Weighted cluster bounds for the extended Hubbard model of poly(1,4-fulvenylene)

An infinite chain of C6H4 units is modelled by one π orbital on each of the sites A, B, C, D, E, F (carbon). Each cell's bonds, with the far end's cell offset in brackets, are of five types:
  α: A–B, C–D, with t = 2.6
  β: E–F, with t = 2.6
  γ: A–E, D–E, with t = 2.2
  δ: B–C, with t = 2.2
  ζ: D–A(1), with t = 2.2
Coordination numbers are 3 for A, D and E, 2 for B and C, and 1 for F.

  H = Σ_bonds [−t T_ij + V q_i q_j] + Σ_sites (U/2) q_i²,

with T_ij = Σ_σ (c†_iσ c_jσ + h.c.) and q_i = n_i − 1. Here V = 3 and U = 10. Energies are in eV. There is n = 1 electron per site, and e is the ground-state energy per site. How well do clusters of 2 to 8 sites bound e from below?

Bounds are rounded outwards (lower ones down, upper ones up), and levels are rounded down unless marked “about”. Unless stated otherwise, gaps and percentages come from the printed numbers.

Single bonds. Sharing each site's terms equally among its bonds writes H as a sum of two-site operators h.
  α, 2 per cell (1 = A, 2 = B): h = −2.6 T_12 + 3 q_1 q_2 + (5/3) q_1² + 2.5 q_2². With N = 0 to 4 electrons the lowest levels are 43/6, −0.5499, −4.6493, −0.5499 and 43/6.
  β, 1 per cell (1 = E, 2 = F): h = −2.6 T_12 + 3 q_1 q_2 + (5/3) q_1² + 5 q_2². The levels are 29/3, 10/3 − (1/15)√2146 ≥ 0.2450, −3.6804, 10/3 − (1/15)√2146 ≥ 0.2450 and 29/3.
  γ, 2 per cell (1 = A, 2 = E): h = −2.2 T_12 + 3 q_1 q_2 + (5/3)(q_1² + q_2²). The levels are 19/3, −8/15, −4.2365, −8/15 and 19/3.
  δ, 1 per cell (1 = B, 2 = C): h = −2.2 T_12 + 3 q_1 q_2 + 2.5(q_1² + q_2²). The levels are 8, 0.3, 1 − 0.2√509 ≥ −3.5123, 0.3 and 8.
  ζ, 1 per cell (1 = D, 2 = A): the same h as γ.
The minima add, so e ≥ [2 × (−4.6493) − 3.6804 + 2 × (−4.2365) − 3.5123 − 4.2365]/6 = −4.8668.

Upper bounds come from trial states. Uncorrelated sites, filled at random so as to minimize just the on-site terms, have energy 0. A Hartree–Fock state in a doubled cell (local spins up to 0.36, hardly any net spin) gives e ≤ −1.4933. Matrix-product states of bond dimension 16, 40 and 100 give e ≤ −1.7537, −1.7879 and −1.7915. A gap is the distance from a lower bound to −1.7915, relative to the energy 1.7915 gained over the uncorrelated sites.

Anderson's clusters. Averaging a ground state over the lattice's symmetries keeps its energy and gives equivalent terms equal means. The equivalent sites are A ~ D and B ~ C. So if a cluster operator h has the same total coefficient, for each type of term, as one cell of H − μ Σ q_i, then 6e = ⟨h⟩, which is at least the lowest level λ of h over all sectors of particle number and Sᶻ. Each bound has its own best μ, and a cluster's means refer to a mixture of the lowest states of h with the right density. Several clusters (I, II, …) may share h, and then their λ add. In equal sharing, each of them counts once for every symmetric copy that it has per cell. The table gives the lower bound on e when each total is shared equally, and when the shares are optimized. Sites are named by position, so B1 is site B of cell 1.
row | sites | shape | bonds | largest sector | equal weights | optimized | gap | seconds
(a) | A0 B0 E0; A0 E0 F0; A0 B0 C0; C0 D0 A1 | path; path; path; path | 1α 1γ; 1β 1γ; 1α 1δ; 1α 1ζ | 9 | −3.0537 | −2.7742 | 55% | 0.2
(b) | A0 B0 C0; A0 E0 F0; C0 D0 A1 | path; path; path | 1α 1δ; 1β 1γ; 1α 1ζ | 9 | −3.1602 | −2.9540 | 65% | 0.1
(c) | C0 D0 E0 A1; A0 D0 E0 F0; A0 B0 C0 D0 | star; star; path | 1α 1γ 1ζ; 1β 2γ; 2α 1δ | 36 | −2.5494 | −2.1487 | 20% | 0.3
(d) | C0 D0 E0 F0 A1; A0 B0 C0 D0 E0 | tree; 5-ring | 1α 1β 1γ 1ζ; 2α 2γ 1δ | 100 | −2.4341 | −2.1275 | 19% | 0.3
(e) | B0 C0 D0 E0 A1; A0 B0 D0 E0 F0 | tree; tree | 1α 1γ 1δ 1ζ; 1α 1β 2γ | 100 | −2.7117 | −2.1068 | 18% | 0.4
(f) | B0 C0 D0 E0 F0 A1; A0 B0 C0 D0 E0 F0 | tree; 5-ring, one dangling site | 1α 1β 1γ 1δ 1ζ; 2α 1β 2γ 1δ | 400 | −2.3362 | −2.0212 | 13% | 1
(g) | A0 B0 C0 D0 E0 F0 A1 | 5-ring, two dangling sites | 2α 1β 2γ 1δ 1ζ | 1225 | −2.0555 | −1.9093 | 6.6% | 1
(h) | D0 A1 B1 C1 D1 E1 F1 A2 | 5-ring, three dangling sites | 2α 1β 2γ 1δ 2ζ | 4900 | −2.0304 | −1.8812 | 5.0% | 7
With equal weights (e) loses to some smaller cluster. Optimized, (f) with 6 sites beats every equal-weight row.

Number the sites as listed, from 1. Row (g) has bonds α 12 34, β 56, γ 15 45, δ 23, ζ 47. In its certificate, at μ = 0.22, h is the sum over rows of the coefficient times the average of the operators.
operators | equal share | mean at equal shares (uncertified) | optimized coefficient, rounded
T_ij on α bonds, total −5.2:
  T_12 | 1/2 | 1.51 | −1.26
  T_34 | 1/2 | 1.11 | −3.94
T_ij on γ bonds, total −4.4:
  T_15 | 1/2 | 0.66 | −1.43
  T_45 | 1/2 | 0.52 | −2.97
q_i² on A and D, total 10:
  q_1² | 1/3 | 0.31 | 0.31
  q_4² | 1/3 | 0.38 | 9.56
  q_7² | 1/3 | 0.24 | 0.13
q_i² on B and C, total 10:
  q_2² | 1/2 | 0.31 | 3.99
  q_3² | 1/2 | 0.25 | 6.01
q_i q_j on α bonds, total 6:
  q_1 q_2 | 1/2 | −0.22 | 1.27
  q_3 q_4 | 1/2 | −0.15 | 4.73
q_i q_j on γ bonds, total 6:
  q_1 q_5 | 1/2 | −0.08 | 1.65
  q_4 q_5 | 1/2 | −0.06 | 4.35
q_i on A and D, total −0.44:
  q_1 | 1/3 | 0.01 | 0.05
  q_4 | 1/3 | 0.005 | −0.18
  q_7 | 1/3 | −0.01 | −0.31
q_i on B and C, total −0.44:
  q_2 | 1/2 | 0.01 | −0.2
  q_3 | 1/2 | 0.01 | −0.24
The terms that leave no choice add −2.6 T_56 − 2.2 T_23 − 2.2 T_47 + 5 q_5² + 5 q_6² + 3 q_5 q_6 + 3 q_2 q_3 + 3 q_4 q_7 − 0.22 q_5 − 0.22 q_6.
With 0, 1, 2, … electrons the lowest levels are about 52.32, 27.84, 12.71, 2.46, −4.42, −9.32, −11.18, −11.456, −11.456, −10.12, −5.98, 0.97, 10.97, 25.59, 49.68. The proved minimum gives e ≥ −11.4559/6 ≥ −1.9094. A separate certificate, not shown, has less rounded coefficients, and its own minimum over all particle numbers gives −1.9093. Equal weights let ⟨T_12⟩ exceed ⟨T_34⟩ by 0.40, and the optimum brings both to about 1.20.

Reweighting (g) gains 0.1462, or 55% of its gap at equal weights. By the unrounded bounds of separate runs, reweighting only q_i² gives 42% of that gain, only T_ij gives 21%, only q_i q_j gives 6% and only q_i gives under 1%. Reweighting all but q_i² gives 25%, all but T_ij gives 69%, all but q_i q_j gives 95% and all but q_i gives 98%.

The gap 0.1178 of (g) splits among the terms of H by the difference of their uncertified means:
term | coefficient per site | mean in the bound | in the best trial state | part of the gap
T_ij on α bonds | −13/15 | 1.2049 | 1.4411 | −0.205
T_ij on β bonds | −13/30 | 1.4918 | 1.5457 | −0.023
T_ij on γ bonds | −11/15 | 0.6137 | 0.5246 | 0.065
T_ij on δ bonds | −11/30 | 1.0279 | 0.6433 | 0.141
T_ij on ζ bonds | −11/30 | 1.1544 | 0.6182 | 0.197
q_i² on A and D | 5/3 | 0.3238 | 0.2990 | −0.041
q_i² on B and C | 5/3 | 0.2974 | 0.2709 | −0.044
q_i² on E | 5/6 | 0.3090 | 0.2905 | −0.015
q_i² on F | 5/6 | 0.2340 | 0.2306 | −0.003
q_i q_j on α bonds | 1 | −0.1524 | −0.1859 | −0.034
q_i q_j on β bonds | 0.5 | −0.1934 | −0.2003 | −0.003
q_i q_j on γ bonds | 1 | −0.0721 | −0.0558 | 0.016
q_i q_j on δ bonds | 0.5 | −0.1192 | −0.0686 | 0.025
q_i q_j on ζ bonds | 0.5 | −0.1509 | −0.0670 | 0.042

Result: −1.8812 ≤ e ≤ −1.7915 eV, a gap of 5.0%. The lower bound comes from row (h), by a separate certificate that is not shown. The best mean-field energy found, −1.4933, is too high by 0.2982 to 0.3879.